The spinless Salpeter equation for a particle of mass 1 in the Deutsch potential

In the continuum in three dimensions (ħ = c = 1), H = √(p² + 1) + V(r), with V = −0.9(1 − e^(−0.2r))/r. Bound the lowest level E for ℓ = 0, 1 and 2. Gaps are relative to the binding energy below 1.

Bounds are rounded outwards (lower ones down, upper ones up). Gaps and other percentages come from the printed numbers.

Two local substitutes for the root give lower bounds. One is Herbst's inequality, which in the sector ℓ is |p| ≥ C/r with C = 2Γ(ℓ/2 + 1)²/Γ(ℓ/2 + ½)². It's applied after √(p² + 1) ≥ s|p| + √(1 − s²) for any s in [0, 1]. The other uses that the square root is operator monotone: for any φ(r), 1 + p² ≥ M = 1 + φ′ + (2ℓ + 2)φ/r − φ², so H ≥ V + √M if M ≥ 0. From above, the root lies below each tangent (1 + p² + μ²)/(2μ), which gives a Schrödinger operator, and Ritz's method can take it exactly in momentum space. All bounds are proved in interval arithmetic. Brackets show the gap to the best bound on the other side.

For ℓ = 0, where the binding energy is about 0.0829 (uncertified):
- With C = 2/π and s = 0.2, V + 0.2C/r ≥ −0.09319, with its minimum at r ≈ 3.3, and the mass adds about 0.97980, so E ≥ 0.8866 (37%).
- φ = 0.4r/(5 + r) gives M = 1 + 1.2/(5 + r) − 0.4r/(5 + r)² − 0.16r²/(5 + r)² and E ≥ 0.9157 (1.7%), tightest at r ≈ 5.4.
- φ = 0.29r/(5 + r) + 0.01356r e^(−0.05r) gives M = 1 + 0.04068e^(−0.05r) − 0.000678r e^(−0.05r) − 0.0001838736r²e^(−0.1r) + 0.87/(5 + r) − 0.0078648r²e^(−0.05r)/(5 + r) − 0.29r/(5 + r)² − 0.0841r²/(5 + r)² and E ≥ 0.91694 (0.20%), tightest at r ≈ 4.6 and 13.
- The best φ solves a Klein–Gordon problem: a validated node count shows 1 + p² ≥ max(0.9170991 − V, 0)², so E ≥ 0.9170991 (0.010%).
- The nonrelativistic tangent μ = 1 adds 1 to the level of p²/2 + V, at most −0.08235409, so E ≤ 0.9176460 (0.66%).
- The tangent μ = 1.024 adds 1.00028125 to the level of p²/2.048 + V, at most −0.08290938, so E ≤ 0.9173719 (0.33%).
- The radial function e^(−0.22r) has ⟨V⟩ = −2673/25600 ≈ −0.10441406 and ⟨p²⟩ = 0.0484, so Jensen's inequality would put its kinetic term below 1.02391406. Its momentum density, ∝ p²/(p² + 0.0484)⁴, gives about 1.02324765, so E ≤ 0.9188336 (2.1%).
- Polynomials of 4, 6 and 8 terms times e^(−0.4r) give E ≤ 0.917107752, 0.917107710 and 0.917107700 (1.6 s).
So 0.9170991 ≤ E ≤ 0.917107700, a gap of 0.010%. The last Ritz step gained 0.12% of that.

For ℓ = 1, where the binding energy is about 0.0541 (uncertified):
- With C = π/2 and s = 0.23, V + 0.23C/r ≥ −0.04527, with its minimum at r ≈ 6.9, and the mass adds about 0.97319, so E ≥ 0.9279 (33%).
- φ = 0.329r/(5 + r) gives M = 1 + 1.645/(5 + r) − 0.329r/(5 + r)² − 0.108241r²/(5 + r)² and E ≥ 0.9443 (3.1%), tightest at r ≈ 6.7 and ∞.
- φ = 0.23r/(5 + r) + 0.01253r e^(−0.05r) gives M = 1 + 0.06265e^(−0.05r) − 0.0006265r e^(−0.05r) − 0.0001570009r²e^(−0.1r) + 1.15/(5 + r) − 0.0057638r²e^(−0.05r)/(5 + r) − 0.23r/(5 + r)² − 0.0529r²/(5 + r)² and E ≥ 0.945863 (0.16%), tightest at r ≈ 6.4 and 15.
- The best φ gives E ≥ 0.9459470 (0.0073%).
- The nonrelativistic tangent μ = 1 adds 1 to the level of p²/2 + V, at most −0.05353065, so E ≤ 0.9464694 (0.97%).
- The tangent μ = 1.026 adds about 1.00032943 to the level of p²/2.052 + V, at most −0.05417767, so E ≤ 0.9461518 (0.38%).
- The radial function r e^(−0.23r) has ⟨V⟩ = −260498/3294225 ≈ −0.07907717 and ⟨p²⟩ = 0.0529, so Jensen's inequality would put its kinetic term below 1.02610916. Its momentum density, ∝ p⁴/(p² + 0.0529)⁶, gives about 1.02573635, so E ≤ 0.9466592 (1.3%).
- Polynomials of 4, 6 and 8 terms times r e^(−0.3r) give E ≤ 0.945953930, 0.945950952 and 0.945950924 (1.3 s).
So 0.9459470 ≤ E ≤ 0.945950924, a gap of 0.0073%. The last Ritz step gained 0.71% of that.

For ℓ = 2, where the binding energy is about 0.0356 (uncertified):
- With C = 8/π and s = 0.23, V + 0.23C/r ≥ −0.01952, with its minimum at r ≈ 11, and the mass adds about 0.97319, so E ≥ 0.9536 (30%).
- φ = 0.26r/(2 + r) gives M = 1 + 1.82/(2 + r) − 0.26r/(2 + r)² − 0.0676r²/(2 + r)² and E ≥ 0.9632 (3.5%), tightest at r ≈ 14.
- φ = 0.078r/(2 + r) + 0.183r/√(100 + r²) gives M = 1 + 0.546/(2 + r) + 1.281/√(100 + r²) − 0.078r/(2 + r)² − 0.006084r²/(2 + r)² − 0.028548r²/((2 + r)√(100 + r²)) − 0.033489r²/(100 + r²) − 0.183r²/(100 + r²)^(3/2) and E ≥ 0.964367 (0.20%), tightest at r ≈ 4.8 and 15.
- The best φ gives E ≥ 0.9644382 (0.0048%).
- The nonrelativistic tangent μ = 1 adds 1 to the level of p²/2 + V, at most −0.03515714, so E ≤ 0.9648429 (1.1%).
- The tangent μ = 1.023 adds about 1.00025855 to the level of p²/2.046 + V, at most −0.03568392, so E ≤ 0.9645747 (0.38%).
- The radial function r² e^(−0.22r) has ⟨V⟩ ≈ −0.05903084 and ⟨p²⟩ = 0.0484, so Jensen's inequality would put its kinetic term below 1.02391406. Its momentum density, ∝ p⁶/(p² + 0.0484)⁸, gives about 1.02371107, so E ≤ 0.9646803 (0.68%).
- Polynomials of 4, 6 and 8 terms times r² e^(−0.3r) give E ≤ 0.964440286, 0.964439897 and 0.964439894 (1.2 s).
So 0.9644382 ≤ E ≤ 0.964439894, a gap of 0.0048%. The last Ritz step gained 0.18% of that.

The step from ℓ = 0 to ℓ = 1 is therefore between 0.028839 and 0.028852.